Particular solutions in a notched hexagon

The vertices are A(0, 0), B(10, 2), C(5, 4), D(8, 6), E(5, 6) and F(1, 2), anticlockwise. Enclose the lowest eigenvalues of the continuum −∇² with hard walls.

Bounds are rounded outwards (lower ones down, upper ones up), and the relative error ε is rounded up.

In polar coordinates about a corner, with θ = 0 on the next side and continuous across the polygon, write [ν] = J_ν(1.13r) sin νθ. If ν is a multiple of 180°/angle, this vanishes on both adjacent sides. The sum u of the terms below solves −∇²u = 1.13²u exactly, and is fitted to be small on the walls. Every fit starts from an accurate finite-element estimate of the level.

corner | angle | terms | r, θ at (4, 2.5) | value there
A | 52.13° | 0.37[3.453] | 4.717, 20.7° | 0.133
B | 33.11° | −0.11[5.436] | 6.021, 17.0° | −0.040
C | 304.51° | 0.79[0.591] − 0.78[1.182] + 0.28[1.773] + 0.49[2.364] − 0.15[2.956] − 0.71[3.547] + 0.18[4.138] | 1.803, 202.6° | 0.873
D | 33.69° | −0.37[5.343] | 5.315, 41.2° | 0.078
E | 135° | 0.03[4/3] − 0.08[8/3] + 0.18[4] | 3.640, 29.1° | 0.015
F | 161.57° | 0.12[1.114] + 0.29[2.228] + 0.21[3.342] | 3.041, 126.0° | −0.059

side | u at its midpoint, corner by corner | proved bound on its size along the side
AB | 0.042 + 0.095 − 0.016 − 0.106 = 0.015 | 0.032
BC | −0.0547 − 0.0178 + 0.0006 + 0.0572 = −0.0147 | 0.016
CD | −0.086 + 0.024 + 0.032 + 0.038 = 0.008 | 0.021
DE | −0.030 + 0.019 − 0.015 + 0.005 = −0.021 | 0.032
EF | 0.071 − 0.014 + 0.081 − 0.111 = 0.027 | 0.044
FA | 0.0132 − 0.0082 + 0.0033 = 0.0083 | 0.020

On the disc of radius 1.65 about (4, 2.5), the angular mean of u is 1.000 J₀(1.13r), whose square integrates to 1.000²π×1.65²(J₀² + J₁²), with J₀ = 0.302 and J₁ = 0.582 at the rim. So ‖u‖ ≥ 1.91. Then ε = (wall maximum)√area/‖u‖ ≤ 0.044√25/1.91 ≤ 0.12, and Moler–Payne puts a level between 1.13²/(1 ± ε), in [1.14, 1.46]. It is λ₁, since finite elements prove λ₂ ≥ 2.35. Longer sums, with the wavenumber refitted, give:

terms | relative error ε | lower | upper | time
24 | 0.019 | 1.261 | 1.311 | 0.3 s
32 | 0.0035 | 1.2811 | 1.2902 | 0.5 s
40 | 0.0011 | 1.2842 | 1.2871 | 0.5 s
48 | 0.00045 | 1.2850 | 1.2863 | 0.8 s

With one corner left out and all 40 terms placed at the others, ε is useless without C (ν = 0.591), 0.014 without F (ν = 1.114), 0.0029 without E (ν = 4/3), 0.0015 without B (ν = 5.436), 0.0012 without D (ν = 5.343) and 0.0011 without A (ν = 3.453).

Higher levels are enclosed in the same way, and numbered by finite-element bounds on their neighbours.

level | the one before ≤ | the next ≥ | ε, 48 terms | enclosure
2 | 1.29 | 3.11 | 0.00078 | 2.3759 to 2.3798
3 | 2.38 | 3.89 | 0.0018 | 3.166 to 3.178
4 | 3.18 | 4.50 | 0.0031 | 3.973 to 3.999